A particle in a polyiamond of 16 triangles

▲A ·· ▲B ▼C ▲D ·· ··
▼E ▲F ▼G ▲H ▼I ▲J ▼K
·· ▼L ▲M ▼N ▲O ▼P ··

These equilateral triangles of side 1 are joined along their common edges. Bound the lowest eigenvalue λ₁ of the continuum −∇² with hard walls. Then enclose the next levels.

Bounds are rounded outwards (lower ones down, upper ones up), and the tabulated levels μ are rounded down. Gaps and ratios come from the printed bounds.

The area is 4√3, so Faber–Krahn gives λ₁ ≥ 2.622. Along the three lattice directions, chord lengths ℓ are at most (4, 3, 3) in F, G, H and I; (3, 3, 3) in L, M and N; (4, 3, 2) in J. Each chord costs at least π²/ℓ², |∇ψ|² is 2/3 of the three squared derivatives' sum, and no triangle, listed or not, has a smaller Σ1/ℓ² than the first, so λ₁ ≥ (2π²/3)(1/16 + 1/9 + 1/9) ≥ 1.873.

Crouzeix–Raviart functions are linear on each triangle and match only at edge midpoints. Their lowest level μ obeys μu = 16u − 4s, where s sums u over the other edges of an edge's two triangles. By Collatz–Wielandt, the largest s/u for any positive u on the 18 inner edges bounds μ from below:

edge | u | s | s/u ≤
AE | 12 | 39 | 3.250
BC | 26 | 59 + 26 = 85 | 3.270
BG | 59 | 26 + 72 + 96 = 194 | 3.289
CD | 26 | 26 + 58 = 84 | 3.231
DI | 58 | 26 + 95 + 69 = 190 | 3.276
EF | 39 | 12 + 72 + 43 = 127 | 3.257
FG | 72 | 59 + 39 + 43 + 96 = 237 | 3.292
FL | 43 | 39 + 72 + 29 = 140 | 3.256
GH | 96 | 59 + 72 + 95 + 90 = 316 | 3.292
HI | 95 | 58 + 96 + 90 + 69 = 313 | 3.295
HN | 90 | 96 + 95 + 52 + 52 = 295 | 3.278
IJ | 69 | 58 + 95 + 34 + 40 = 227 | 3.290
JK | 34 | 69 + 40 = 109 | 3.206
JP | 40 | 69 + 34 + 28 = 131 | 3.275
LM | 29 | 43 + 52 = 95 | 3.276
MN | 52 | 90 + 29 + 52 = 171 | 3.289
NO | 52 | 90 + 52 + 28 = 170 | 3.270
OP | 28 | 40 + 52 = 92 | 3.286

So μ ≥ 16 − 4×313/95 = 268/95, from HI. Liu's bound 1/λ₁ ≤ 1/μ + (0.1893h)² allows for what such functions miss on triangles of side h. With h = 1 it gives λ₁ ≥ 2.562. From above, take a continuous piecewise linear ψ with these values on the lattice with h = 1/2, where dots lie on the wall:

     ·       ·   ·   ·
   ·   ·   ·   7   7   ·
 ·   1   ·  11  15  11   ·   ·   ·
   ·   4  12  19  19  12   4   ·
     ·   8  16  19  16   8   ·
       ·   7  11  11   7   ·
         ·   ·   ·   ·   ·

With Σψ² = 2949 and Σψψ′ = 7127 over neighbouring pairs, λ₁ ≤ 32(8847 − 7127)/(8847 + 7127) ≤ 3.446. On finer meshes, the same two methods give:

h | edges | μ | lower | upper | gap/upper | time
1/2 | 84 | 3.0723 | 2.990 | 3.443 | 13% | 10 ms
1/4 | 360 | 3.1519 | 3.129 | 3.274 | 4.4% | 20 ms
1/8 | 1488 | 3.181 | 3.175 | 3.224 | 1.5% | 50 ms
1/16 | 6048 | 3.192 | 3.190 | 3.208 | 0.56% | 0.5 s (also bounding λ₂ to λ₉)

The finest mesh also proves λ₂ ≥ ρ = 7.2. For a normalized trial state u of energy Λ < ρ and a field σ with div σ = −Λu, let η² = ∫|σ − ∇u|². Lehmann–Goerisch gives 1/λ₁ ≤ 1/Λ + ρη²/(Λ²(ρ − Λ)).

degree | triangles | η² | lower | upper Λ | gap/upper | time
2 | 64 | 0.027 | 3.170 | 3.219 | 1.5% | 10 ms
4 | 64 | 0.0060 | 3.191 | 3.2026 | 0.36% | 20 ms
2 | 120, graded | 0.0051 | 3.1943 | 3.20353 | 0.29% | 20 ms
4 | 176, graded | 3.0×10⁻⁵ | 3.198764 | 3.1988186 | 0.0017% | 40 ms

With λ₆ ≥ 15.9 and five trial states of degree 4, the matrix form of the same bound gives:

level | Liu, h = 1/16 | lower | upper | upper over λ₁'s
2 | 7.203 | 7.23518 | 7.23556 | 2.26
3 | 8.390 | 8.40664 | 8.40669 | 2.63
4 | 12.19 | 12.2627 | 12.2647 | 3.83
5 | 14.93 | 15.0120 | 15.0181 | 4.69